Two-mode Dicke model of 20 + 4 qubits

Qubits with Pauli matrices X, Y, Z form groups of N = 20 and 4, and Σₛ sums over group s. They couple to two untruncated modes through q = a + a†, q′ = b + b† and yₛ = ΣₛXᵢ/√Nₛ. In units of a's quantum,
H = a†a + b†b + 0.5Σ₁Zᵢ + Σ₂Zᵢ + 0.2qy₁ + 0.6qy₂ − 0.6q′y₁ + 0.3q′y₂.
Enclose the ground energy E over all spin sectors, and ⟨q²⟩.

Bounds are rounded outwards (lower ones down, upper ones up), and product states' energies are rounded up. Gaps come from the printed numbers.

With |A|² = A†A, a†a = |a − a†|²/4 + q²/4 − 1/2, so the commuting coordinates x = (q, q′, y₁, y₂) have the potential xᵀKx/4, with K = [1, 0, 0.4, 1.2; 0, 1, −1.2, 0.6; 0.4, −1.2, 0, 0; 1.2, 0.6, 0, 0]. The qubits' splittings are Δ = 1, 2. If each group were an oscillator (Holstein–Primakoff), the squared frequencies would be the eigenvalues of diag(1, 1, 1, 2)(K + diag(0, 0, 1, 2)), so z⁴ − 7z³ + 9.8z² + 2.2z − 0.3552 = 0 and z ≈ −0.288, 0.111, 2.26, 4.92. A negative root means that ⟨X⟩ = 0 is unstable at large N, so there is no estimate. A product state with ⟨X⟩ = 0.804, −0.605, and each mode in its best Gaussian state, gives E ≤ −15.483. Ritz's method on 18480 permutation-symmetric states about it gives E ≤ −15.654, a gain of C ≈ 0.171.

From below, subtract |A|²/4 for one operator A on each mode and each qubit, as if the ground state were a Gaussian in x.
For a: A = (a − a†) + 0.84q − 0.05q′ + 0.25y₁ + 0.51y₂. Its commutator leaves (0.84 − 1)/2 = −0.08.
For b: A = (b − b†) − 0.05q + 0.81q′ − 1.02y₁ + 0.27y₂. Its commutator leaves (0.81 − 1)/2 = −0.095.
For a qubit of group 1: A = −icY + 1.3(X − y₁/√20) + (0.12q − 0.5q′ + 0.74y₁ + 0.04y₂)/√20. Its own X has the weight 1.3 + (0.74 − 1.3)/20 = 1.272, so c = 1/1.272 ≈ 0.78616 makes the commutator supply 0.5Z. In the sum over the group, Σ(X − y/√N)² = N − y² and its cross terms cancel, so the group costs 20(c² + 1.3²)/4 ≤ 11.541.
For a qubit of group 2: A = −icY + 1.61(X − y₂/√4) + (0.51q + 0.28q′ + 0.08y₁ + 1.49y₂)/√4. Its own X has the weight 1.61 + (1.49 − 1.61)/4 = 1.58, so c = 2/1.58 ≈ 1.2658, and the cost is 4(c² + 1.61²)/4 ≤ 4.195.
Let W's rows be the linear forms in x that end each A. What is left of K is
K + diag(0, 0, 1.3², 1.61²) − WᵀW = [0.0174, −0.0003, 0.0094, 0.0204; −0.0003, 0.013, −0.0137, 0.0096; 0.0094, −0.0137, 0.0331, −0.0009; 0.0204, 0.0096, −0.0009, 0.0374].
That is positive semidefinite, with the nonzero pivots 0.017, 0.013, 0.014, 0.0057, so E ≥ −0.08 − 0.095 − 11.541 − 4.195 = −15.911.

With more digits, and with parts of W left out:
restriction | lower bound | gap/C | time
no x in the modes' A (adiabatic) | −16.484 | 4.9 | 20 ms
W diagonal | −17.239 | 9.3 | 20 ms
no q or q′ in the qubits' A | −16.187 | 3.1 | 20 ms
no y in the modes' A | −16.183 | 3.1 | 20 ms
no restriction | −15.847 | 1.1 | 20 ms

Re-optimized squares give H + 0.05q² ≥ −15.777 and H − 0.05q² ≥ −15.943. Subtracting E ≤ −15.654 and dividing shows −2.46 ≤ ⟨q²⟩ ≤ 5.78 in the ground state, where a's vacuum has 1. The lower end is trivial.

With one thing changed, and C taken afresh in each row:
change | product state's ⟨X⟩ | its energy | oscillator estimate | E | gap/C
mode–qubit couplings × 0.25 | 0, 0 | −14.000000 | −14.022465 | [−14.022435, −14.022419] | 7.1e-4
× 0.5 | 0, 0 | −14.00000 | −14.09875 | [−14.09807, −14.09769] | 0.0039
× 0.75 | 0, 0 | −14.0000 | −14.2991 | [−14.2840, −14.2762] | 0.028
× 1.5 | 0.965, −0.926 | −26.525 | unstable | [−26.764, −26.564] | 5.1
× 2 | 0.989, −0.977 | −44.652 | unstable | [−44.812, −44.665] | 11
each N × 4 | 0.804, −0.605 | −61.933 | unstable | [−62.298, −62.093] | 1.3
each N × 20 | 0.804, −0.605 | −309.668 | unstable | [−310.033, −309.825] | 1.3